7 particles with the Coulomb repulsion 1/r in a periodic 2D cell

7 identical classical particles lie in a periodic cell of area 7, which is a √3 : 2 rectangle. They and their images interact by v(r) = 1/r, in a uniform neutralizing background. Enclose e₀, the least value of the energy per particle e.

Bounds, including those on the frustration, are rounded outwards (lower ones down, upper ones up). Gaps come from the printed bounds.

The edges are 2.462, 2.843, and the wave exp(2πik·x) with indices (n₁ n₂) has k² = q/24.249, where q = 4n₁² + 3n₂². Take Ewald's split v = s + w with s = erfc(√π r)/r, and let a hat denote the Fourier transform. Then e = b + ½ Σ s(r) + ½ Σ m ŵ(k). The first sum is over a particle's partners and images, averaged over particles, and the second over k ≠ 0, with m = |Σ exp(2πik·x)|²/49. The constant is b = [−ŝ(0) − w(0)]/2 = −2. Both sums are nonnegative, and a particle's own images give 2.75×10⁻¹⁰, so e₀ ≥ −2.0000.

A Bravais lattice fits if its reciprocal basis has integer indices with determinant ±7. The best found are:
basis | q | first three r (partners) | ½ Σ s | ½ Σ m ŵ | e, at most
(2 −1) (1 3) | 19, 31 | 0.885 (2), 1.131 (2), 1.407 (2) | 0.0345 | 0.0345 | −1.9310
(1 2) (3 −1) | 16, 39 | 0.812 (2), 1.268 (2), 1.332 (2) | 0.05323 | 0.05323 | −1.8935
(1 1) (3 −4) | 7, 84 | 0.537 (2), 1.075 (2), 1.612 (2) | 0.33801 | 0.33801 | −1.323
(1 0) (0 7) | 4, 147 | 0.406 (2), 0.812 (2), 1.218 (2) | 0.813 | 0.813 | −0.37
The best of 304 numerical descents is lower by 0.0086. Its fractional coordinates are about (0 0), (0.08 0.66), (0.16 0.31), (0.43 0.02), (0.46 0.53), (0.7 0.78), (0.74 0.29). A particle's nearest partners average 0.29 at 0.90, 1.43 at 0.96–0.98, 1.14 at 1.00, 1.14 at 1.05–1.06, 0.29 at 1.09 and 0.57 at 1.34, and its verified energy gives e₀ ≤ −1.9396.

Following Delsarte and Yudin, move a function g(x) = Σ g_k cos(2πk·x)/7 from the first sum to the second. Both stay nonnegative if g lies below s summed over images and g_k ≥ −ŵ(k), and the bound rises by [g₀ − g(0)]/2. Linear programs find g, and Taylor bounds on boxes prove the inequality. Gaps are relative to the 0.0604 between b and the upper bound. Unused waves have g_k = 0, so their ½ Σ m ŵ is dropped, which is listed for the best trial on the same scale. The relaxed (dual) optimum can give an unused wave an impossible m ≤ −0.002, and the first with k² < 5.5 is named.
q up to | waves | lower bound | gap | dropped | violated | seconds
7 | 8 | −1.9838 | 73% | 46% | m(0 2) = −0.20 | 0.1
16 | 16 | −1.9783 | 64% | 27% | m(2 3) = −0.082 | 0.2
27 | 22 | −1.9675 | 46% | 17% | m(2 3) = −0.079 | 0.2
52 | 50 | −1.9538 | 24% | under 0.1% | m(2 4) = −0.27 | 0.2
79 | 74 | −1.9533 | 23% | under 0.1% | m(5 0) = −0.11 | 0.2
112 | 110 | −1.9533 | 23% | under 0.1% | – | 0.2
So −1.9533 ≤ e₀ ≤ −1.9396.

Some waves of the best certificate, with m averaged over those related by symmetry (uncertified; 0 means zero within the solvers' tolerance):
indices | number | q | k | ŵ | ŵ + g_k | m, relaxed | m, trial
(0 1) | 2 | 3 | 0.352 | 1.07 | 1.07 | 0 | 7×10⁻⁶
(1 0) | 2 | 4 | 0.406 | 0.760 | 0.746 | 0 | 0.00038
(1 1) | 4 | 7 | 0.537 | 0.331 | 0.302 | 0 | 0.0068
(0 2) | 2 | 12 | 0.703 | 0.111 | 0.0862 | 0 | 3×10⁻⁵
(1 2) | 4 | 16 | 0.812 | 0.0514 | 0.0193 | 0 | 0.092
(2 0) | 2 | 16 | 0.812 | 0.0514 | 0.00809 | 0 | 0.047
(2 1) | 4 | 19 | 0.885 | 0.0299 | 0 | 0.17 | 0.064
(0 3) | 2 | 27 | 1.055 | 0.00774 | 0 | 0.48 | 0.23
(2 2) | 4 | 28 | 1.075 | 0.00658 | 0 | 0.50 | 0.61
(1 3) | 4 | 31 | 1.131 | 0.00406 | 0 | 0.28 | 0.15
(3 0) | 2 | 36 | 1.218 | 0.00185 | 0 | 0.064 | 0.37
(3 1) | 4 | 39 | 1.268 | 0.00117 | 0 | 0.36 | 0.13
Over all waves, and from unrounded values, the trial's ½ Σ (ŵ + g_k) m is 74% of the gap, with 30% from (1 1), and its pairs' s − g is the rest.

The infinite triangular crystal has e = −1.9605. This cell provably frustrates it, by between 0.0072 and 0.021 per particle.